At which order in the interaction does each density-matrix bound fail? 1,1-diaminoethylene (C₂H₆N₂) with its C1–C2–N1–H3 dihedral at 60°, (8e, 7o)

The model geometry is C2, with these bond lengths in Å: C1–C2 1.33; C2–N1, C2–N2 1.40; C1–H1, C1–H2 1.07; N1–H3, N2–H5 1.01; N1–H4, N2–H6 1.01. Angles: N1–C2–C1 123°, H1–C1–C2 121°, H3–N1–C2 113°, H4–N1–C2 113°. Dihedrals: N1–C2–C1–H1 −175°, H3–N1–C2–C1 −147°, H4–N1–C2–C1 −18°, N2–C2–C1–H1 5°. From there the two halves turn rigidly about C2–N1, until the dihedral C1–C2–N1–H3 is 60°. H is the Coulomb Hamiltonian of 8 electrons in the 7 active orbitals of a singlet CASSCF/6-31G solution, with 12 inner orbitals kept full. The orbitals listed are the canonical Hartree–Fock orbitals of this H. This finite model is defined by its integrals in double precision, and its lower bounds say nothing about the continuum.

Orbitals (main atomic weights):
1: σ(C–N); N1 2p 24%, N2 2p 24%, C2 2s 22%
2: σ(C–N); C2 2p 38%, N1 2p 26%, N2 2p 24%
3: π(C2–N2); N2 2p 55%, C2 2p 29%
4: mixed; C1 2p 53%, N2 2p 22%
5: π*(C1–C2); C2 2p 52%, C1 2p 39%
6: σ*(C–N); C2 2s 34%, C2 2p 19%, N2 2p 18%
7: σ*(C–N); C2 2p 53%, N1 2p 16%

The determinant Φ with occupations |2222000⟩ lies at −188.0129 hartree. E is H's lowest singlet eigenvalue, in millihartree (mEh) from there, and −E will be called the correlation energy. Now let F be Φ's Fock operator and H(λ) = F + λ(H − F), with integrals again in double precision. E(λ) is its lowest singlet eigenvalue minus ⟨Φ|H(λ)|Φ⟩. How do the lower bounds on E(λ)/λ² depend on λ?

Energy bounds are rounded outwards (lower ones down, upper ones up). The gaps and percentages that follow come from the printed numbers.

⟨H⟩ is linear in the one- and two-electron density matrices (the moments), so its minimum under conditions that every state obeys is a lower bound, here certified in interval arithmetic. The minimizing moments are called the optimum. With annihilators a, occupations n = a†a and their total N, ⟨B†B⟩ ≥ 0 for any linear combination B of monomials aa (D), a†a† (Q) or a†a (G). For aaa (T1) or a†aa (T2), the three-electron terms cancel in ⟨B†B + BB†⟩ ≥ 0. The moments are spin-invariant, and obey the sum rules ⟨X(N − 8)⟩ = ⟨XS_z⟩ = 0 for X = 1 or a†a.

The orbital energies are −878, −694, −523, −301, 292, 698, 771 mEh. As λ → 0, E/λ² tends to the MP2 energy. In it, moving electrons i,j → a,b gives −c(x² + y² − xy)/Δ, with the repulsion integrals x = (i,a|j,b) and y = (i,b|j,a), the rise Δ in orbital energies, and c = 1, 2 or 4 orderings of the indices. The largest terms are:
4,4 → 5,5: (4,5|4,5) = 108, so −108²/1186 = −9.8
1,2 → 6,7: (1,6|2,7) = 95 and (1,7|2,6) = 63, so −4×(95² + 63² − 95×63)/3041 = −9.2
1,1 → 6,6: (1,6|1,6) = 127, so −127²/3152 = −5.1
2,2 → 7,7: (2,7|2,7) = 121, so −121²/2930 = −5.0
1,3 → 5,6: (1,5|3,6) = −17 and (1,6|3,5) = −56, so −4×(17² + 56² − 17×56)/2391 = −4.1
2,3 → 5,7: (2,5|3,7) = −7 and (2,7|3,5) = −48, so −4×(7² + 48² − 7×48)/2280 = −3.5
2,2 → 6,6: (2,6|2,6) = 85, so −85²/2784 = −2.6
From unrounded integrals, all terms add up to −48.49 (uncertified).

Bounds on E/λ², from above by the numerically exact full-CI state Ψ, with each gap as a share of that correlation energy. Pauli caps each spin orbital at one electron, and – was not solved.
λ | weight of Φ | upper | D+Pauli | DQ | DG | DQG | DQG+T1 | DQG+T1+T2
1/32 | 0.99998 | −48.928 | −66042 (134878%) | −161.0 (229%) | −54.32 (11%) | −51.74 (5.7%) | −49.378 (0.92%) | –
1/16 | 0.99990 | −49.374 | −33279 (67302%) | −161.7 (228%) | −54.81 (11%) | −52.21 (5.7%) | −49.820 (0.90%) | –
1/8 | 0.9996 | −50.2988 | −16932 (33563%) | −163.1 (224%) | −55.83 (11%) | −53.19 (5.7%) | −50.739 (0.88%) | −50.2992 (0.00080%)
1/4 | 0.9982 | −52.2898 | −8797 (16724%) | −166.5 (218%) | −58.06 (11%) | −55.32 (5.8%) | −52.736 (0.85%) | −52.2915 (0.0033%)
1/2 | 0.9914 | −56.9513 | −4743 (8228%) | −175.4 (208%) | −63.59 (12%) | −60.38 (6.0%) | −57.490 (0.95%) | −56.9625 (0.020%)
1 | 0.943 | −70.3719 | −2714 (3757%) | −206.3 (193%) | −80.41 (14%) | −75.33 (7.0%) | −71.585 (1.7%) | −70.4762 (0.15%)
2 | 0.358 | −135.228 | −1781 (1217%) | −512 (279%) | −164.9 (22%) | −145.21 (7.4%) | −138.47 (2.4%) | −136.090 (0.64%)
−1/2 | 0.9955 | −42.7095 | −6985 (16255%) | −153.8 (260%) | −47.78 (12%) | −45.42 (6.3%) | −43.344 (1.5%) | −42.7142 (0.011%)
−1 | 0.985 | −38.5988 | −3840 (9848%) | −159.9 (314%) | −43.95 (14%) | −41.61 (7.8%) | −39.519 (2.4%) | −38.6194 (0.053%)
seconds at λ = 1 | – | – | 0.1 | 0.1 | 0.2 | 0.2 | 0.5 | 4.6

If a gap in E goes as λᵖ, then doubling λ multiplies the gap in E/λ² by 2ᵖ⁻².
conditions | λ | p
D+Pauli | 1/32 to 1/16 | 2 + log₂(33229.626/65993.072) = 1.0
DQ | 1/32 to 1/16 | 2 + log₂(112.326/112.072) = 2.0
DG | 1/32 to 1/16 | 2 + log₂(5.436/5.392) = 2.0
DQG | 1/32 to 1/16 | 2 + log₂(2.836/2.812) = 2.0
DQG+T1 | 1/32 to 1/16 | 2 + log₂(0.446/0.450) = 2.0
DQG+T1+T2 | 1/4 to 1/2 | 2 + log₂(0.0112/0.0017) = 4.7
To judge by these couplings: D+Pauli fails already at first order; DQ, DG, DQG and DQG+T1 get the second-order (MP2) term wrong; DQG+T1+T2 has an error that falls much faster than λ².

An eigenvalue is the least value of a condition's mean square over B with coefficients of norm 1. These are uncertified, like the moments below (– if above −10⁻⁵).
λ | 1/8 | 1/4 | 1/2 | 1 | 2 | −1/2 | −1
G at the DQ optimum | −0.0066 | −0.027 | −0.12 | −0.49 | −2.0 | −0.078 | −0.25
T1 at the DQG optimum | −0.00003 | −0.00011 | −0.00055 | −0.0031 | −0.043 | −0.00028 | −0.0012
T2 at the DQG optimum | −0.00005 | −0.00017 | −0.00077 | −0.0045 | −0.068 | −0.00052 | −0.0023

At λ = 1/4, the DQ optimum violates G, for example on orbitals 6, 7 [σ*(C–N)]. Take B₁ = a†₆↑a₇↓ and B₂ = a†₇↑a₆↓.
rounded mean of | Ψ | DQ
B₁†B₁ = (1−n₆↑)n₇↓ = n₇↓ − n₆↑n₇↓ | 0.0002 | −0.0002
B₂†B₂ = n₆↓(1−n₇↑) = n₆↓ − n₆↓n₇↑ | 0.0003 | −0.0002
B₁†B₂ = a†₇↓a₆↑a†₇↑a₆↓ = −a†₇↑a†₇↓a₆↓a₆↑ | −0.0001 | −0.0012
The last column's −0.0002 for B₁ is already impossible, and the cross term makes it worse. For B = B₁ + B₂, ⟨B†B⟩ = −0.0002 − 0.0002 − 2×0.0012 = −0.0028, against 0.0003 in Ψ.

At λ = 1/4, the DQG optimum violates T1, for example on orbitals 1, 2 [σ(C–N)], 5 [π*(C1–C2)] and 6 [σ*(C–N)]. Take B₁ = a₆↑a₅↓a₅↑, B₂ = a₆↑a₂↓a₂↑ and B₃ = a₆↑a₁↓a₁↑ (braces are anticommutators).
rounded mean of | Ψ | DQG
{B₁†, B₁} = n₅↑n₅↓n₆↑ + (1−n₅↑)(1−n₅↓)(1−n₆↑) = 1 − n₅↑ − n₅↓ − n₆↑ + n₅↑n₅↓ + n₅↑n₆↑ + n₅↓n₆↑ | 0.99850 | 0.99870
{B₂†, B₂} = n₂↑n₂↓n₆↑ + (1−n₂↑)(1−n₂↓)(1−n₆↑) | 0.00032 | 0.00032
{B₃†, B₃} = n₁↑n₁↓n₆↑ + (1−n₁↑)(1−n₁↓)(1−n₆↑) | 0.00012 | 0.00004
{B₁†, B₂} = [n₆↑ + (1−n₆↑)]a†₅↑a†₅↓a₂↓a₂↑ = a†₅↑a†₅↓a₂↓a₂↑ | −0.00111 | 0.00130
{B₁†, B₃} = [n₆↑ + (1−n₆↑)]a†₅↑a†₅↓a₁↓a₁↑ = a†₅↑a†₅↓a₁↓a₁↑ | −0.00310 | −0.00732
{B₂†, B₃} = [n₆↑ + (1−n₆↑)]a†₂↑a†₂↓a₁↓a₁↑ = a†₂↑a†₂↓a₁↓a₁↑ | 0.00014 | 0.00014
For B = B₁ − 28B₂ + 74B₃, the last column gives ⟨B†B + BB†⟩ = 0.99870 + 784×0.00032 + 5476×0.00004 − 56×0.00130 − 148×0.00732 − 4144×0.00014 = −0.26770, against 0.92970 in Ψ.

At λ = 1/4, the DQG optimum violates T2, for example on orbitals 1, 2 [σ(C–N)] and 6, 7 [σ*(C–N)]. Take B₁ = a†₂↓a₆↑a₂↑ and B₂ = a†₁↓a₇↑a₂↑.
rounded mean of | Ψ | DQG
{B₁†, B₁} = n₂↑(1−n₂↓)n₆↑ + (1−n₂↑)n₂↓(1−n₆↑) = n₂↓ − n₂↑n₂↓ + n₂↑n₆↑ − n₂↓n₆↑ | 0.000200 | 0.000087
{B₂†, B₂} = (1−n₁↓)n₂↑n₇↑ + n₁↓(1−n₂↑)(1−n₇↑) | 0.000107 | 0.000011
{B₁†, B₂} = −[n₂↑ + (1−n₂↑)]a†₁↓a†₆↑a₇↑a₂↓ = −a†₁↓a†₆↑a₇↑a₂↓ | 0.000106 | 0.000089
In the last column the cross term's size exceeds the Cauchy–Schwarz limit √(0.000087×0.000011) = 0.000031. For B = B₁ − B₂, ⟨B†B + BB†⟩ = 0.000087 + 0.000011 − 2×0.000089 = −0.000080, against 0.000095 in Ψ.

At λ = 2, the DQ optimum violates G, for example on orbitals 2 [σ(C–N)] and 7 [σ*(C–N)]. Take B₁ = a†₇↑a₂↓ and B₂ = a†₂↑a₇↓.
rounded mean of | Ψ | DQ
B₁†B₁ = n₂↓(1−n₇↑) = n₂↓ − n₂↓n₇↑ | 0.856 | −0.023
B₂†B₂ = (1−n₂↑)n₇↓ = n₇↓ − n₂↑n₇↓ | 0.080 | −0.037
B₁†B₂ = a†₂↓a₇↑a†₂↑a₇↓ = −a†₂↑a†₂↓a₇↓a₇↑ | 0.189 | 0.450
The last column's −0.037 for B₂ is already impossible, and the cross term makes it worse. For B = B₁ − B₂, ⟨B†B⟩ = −0.023 − 0.037 − 2×0.450 = −0.960, against 0.558 in Ψ.

At λ = −1, the DG optimum violates Q, for example on orbitals 2 [σ(C–N)] and 6, 7 [σ*(C–N)]. Take B₁ = a†₆↑a†₆↓, B₂ = a†₇↑a†₇↓ and B₃ = a†₂↑a†₂↓.
rounded mean of | Ψ | DG
B₁†B₁ = (1−n₆↑)(1−n₆↓) = 1 − n₆↑ − n₆↓ + n₆↑n₆↓ | 0.9944 | 0.9946
B₂†B₂ = (1−n₇↑)(1−n₇↓) = 1 − n₇↑ − n₇↓ + n₇↑n₇↓ | 0.9950 | 0.9946
B₃†B₃ = (1−n₂↑)(1−n₂↓) = 1 − n₂↑ − n₂↓ + n₂↑n₂↓ | 0.0017 | 0.0023
B₁†B₂ = a₆↓a₆↑a†₇↑a†₇↓ = a†₇↑a†₇↓a₆↓a₆↑ | 0.0013 | 0.0020
B₁†B₃ = a₆↓a₆↑a†₂↑a†₂↓ = a†₂↑a†₂↓a₆↓a₆↑ | 0.0232 | 0.0322
B₂†B₃ = a₇↓a₇↑a†₂↑a†₂↓ = a†₂↑a†₂↓a₇↓a₇↑ | 0.0338 | 0.0462
For B = B₁ + B₂ − 20B₃, the last column gives ⟨B†B⟩ = 0.9946 + 0.9946 + 400×0.0023 + 2×0.0020 − 40×0.0322 − 40×0.0462 = −0.2228, against 0.3920 in Ψ.

The DQ gap is 14 times the DG gap with repulsion (λ = 1), and 23 times it with attraction (λ = −1).